The electron repulsion of HNSe from energy bounds alone

HNSe lies in the yz plane, with z pointing from N to Se and H on the +y side. It has N–H = 1.03 Å, N–Se = 1.72 Å and ∠HNSe = 108°. Ĥ is the Coulomb Hamiltonian of 12 electrons (30 more are frozen) in 9 orbitals: 12a′² 13a′² 14a′² 15a′² 5a″² 16a′² of Hartree–Fock (RHF) in cc-pVDZ, and the 3 virtual combinations closest to the STO-3G space. Its rounded integrals define a finite-basis problem, not the continuum one. Energies are in mEh, with totals counted from E(RHF) = −2454.755 Eh. The Fock levels are 12a′ −1176 (62% on N), 13a′ −833 (60% on Se), 14a′ −609 (56% on N), 15a′ −501 (61% on N), 5a″ −429 (52% on Se), 16a′ −333 (86% on Se), 6a″ 64 (52% on N), 17a′ 350 (58% on Se) and 18a′ 561 (57% on H). Percentages are uncertified weights of orbitals on atoms and, below, of vectors in excitations i → a of the RHF determinant (only the largest are listed).

ψ is the lowest of 1316 ¹A′ states (in Cs), and A is the electron repulsion, Σ1/r_ij over pairs of the 12 active electrons (in Eh). Operators are projected on these states. Enclose ⟨A⟩ in ψ from the concavity of the lowest energy of Ĥ + λA, using a sharp floor under the second level and these trial states, found anew at each λ in fixed orbitals: Ritz vectors in the Hartree–Fock determinant's Krylov spaces. Bounds are rounded outwards. Widths are taken from the printed bounds; other table entries, intermediate steps and diagnostics use unrounded values.

As exceptions, the worked example's bounds on ⟨A⟩, its δ, each λ* and ratios quoted in the text come from the printed numbers. The Ritz bound U is rounded up, and Temple's L down.

The RHF value is 24.8. A's spectrum lies between A₋ = 21.9 and A₊ = 34. With ψ as a trial state, the lowest ¹A′ level of Ĥ + λ(A − 24.8) obeys E₀(λ) ≤ E₀(0) + λ(⟨A⟩ − 24.8). So ⟨A⟩ is enclosed by a Ritz bound U ≥ E₀(0) and Temple's L = E − σ²/(β − E) ≤ E₀(±λ), where E and σ are a trial state's mean energy and spread. β is the second level (at λ = 0, 60% 16a′² → 6a″²) rounded down, and is proved by an untimed Cholesky factorization after lifting the lowest state. λ is in mEh per Eh.

Krylov 6 (6 functions) has U = −111.15. At λ = 50, L = −125.542 − 27.490²/(95 + 125.542) ≈ −128.97, so ⟨A⟩ ≥ 24.8 + (−128.97 + 111.15)/50 ≈ 24.44. At λ = −50, L = −105.829 − 26.682²/(54 + 105.829) ≈ −110.29, so ⟨A⟩ ≤ 24.8 + (−111.15 + 110.29)/50 ≈ 24.79.
λ | E | σ | β | L | ⟨A⟩
−200 | −155.58 | 40.1 | −91 | −180.53 | ≤ 25.15
−100 | −110.61 | 29.4 | 19 | −117.30 | ≤ 24.87
−50 | −105.83 | 26.7 | 54 | −110.29 | ≤ 24.79
−20 | −107.89 | 25.9 | 71 | −111.63 | ≤ 24.83
−10 | −109.34 | 25.8 | 75 | −112.96 | ≤ 24.99
0 | −111.16 | 25.9 | 79 | −114.69 | –
10 | −113.34 | 26.1 | 83 | −116.81 | ≥ 24.23
20 | −115.88 | 26.4 | 87 | −119.31 | ≥ 24.39
50 | −125.54 | 27.5 | 95 | −128.97 | ≥ 24.44
100 | −148.12 | 29.4 | 101 | −151.59 | ≥ 24.39
200 | −214.95 | 33.7 | 90 | −218.68 | ≥ 24.26

Summed over excited states, the uncertified curvature −E₀″(0) is χ = 2×0.218²/296 (72% 5a″ → 6a″) + 2×0.287²/801 (15% 15a′ 5a″ → 6a″ 18a′) + 2×0.378²/841 (33% 15a′ 5a″ → 6a″ 18a′) + 2×0.356²/1034 (13% 13a′ 5a″ → 6a″ 17a′) + … ≈ 0.00365. If the uncertainty δ = U − L(0) = 3.54 and χ stayed constant, ±λ would give a width of 2δ/λ + χλ, which is least, 0.32, at λ* = √(7.08/0.00365) ≈ 44. Of the actual 0.35, rounding aside, about 54% comes from curvature, 40% from the errors of L and the rest from the error of U.

For each trial space, trying round λ in a range set by λ*, the excitation gap and A's spread, and with the width in units of 0.160, the distance from RHF's 24.761 to the uncertified true 24.601:
trial | dimension | ms each | δ | λ* | best λ tried | lower | upper | width
RHF | 1 | <0.1 | 2000 | 1000 | 200, −50 | A₋ | A₊ | 76
Krylov 2 | 2 | 2 | 170 | 310 | 200, −100 | 22.9 | 28.1 | 32
Krylov 4 | 4 | 4 | 20 | 100 | ±100 | 24.25 | 25.19 | 5.9
Krylov 6 | 6 | 6 | 3.5 | 44 | ±50 | 24.44 | 24.79 | 2.2
Krylov 8 | 8 | 7 | 0.59 | 18 | ±20 | 24.53 | 24.67 | 0.88
Krylov 12 | 12 | 10 | 0.049 | 5.2 | ±5 | 24.581 | 24.620 | 0.24
Krylov 16 | 16 | 13 | 0.0026 | 1.2 | ±1 | 24.5962 | 24.6052 | 0.056

From Krylov 6 to Krylov 16, δ shrinks 1300-fold and the width 39-fold. The RHF value, 24.760501, is first excluded by Krylov 8, and Krylov 16 proves that correlation in this space lowers ⟨A⟩ by 0.1553 to 0.1644 Eh.

Varying N–H, with new orbitals, Krylov 16 gives:
N–H | RHF value | β − U | δ | λ | lower | upper
0.90 Å | 25.03 | 189 | 0.0037 | ±2 | 24.879 | 24.891
1.03 Å | 24.76 | 191 | 0.0026 | ±1 | 24.5962 | 24.6052
1.20 Å | 24.45 | 195 | 0.0018 | ±1 | 24.2595 | 24.2671
1.40 Å | 24.13 | 200 | 0.0013 | ±1 | 23.9005 | 23.9074
1.60 Å | 23.83 | 206 | 0.0018 | ±1 | 23.5817 | 23.5898

So ⟨A⟩ falls at each step from 0.90 Å to 1.60 Å.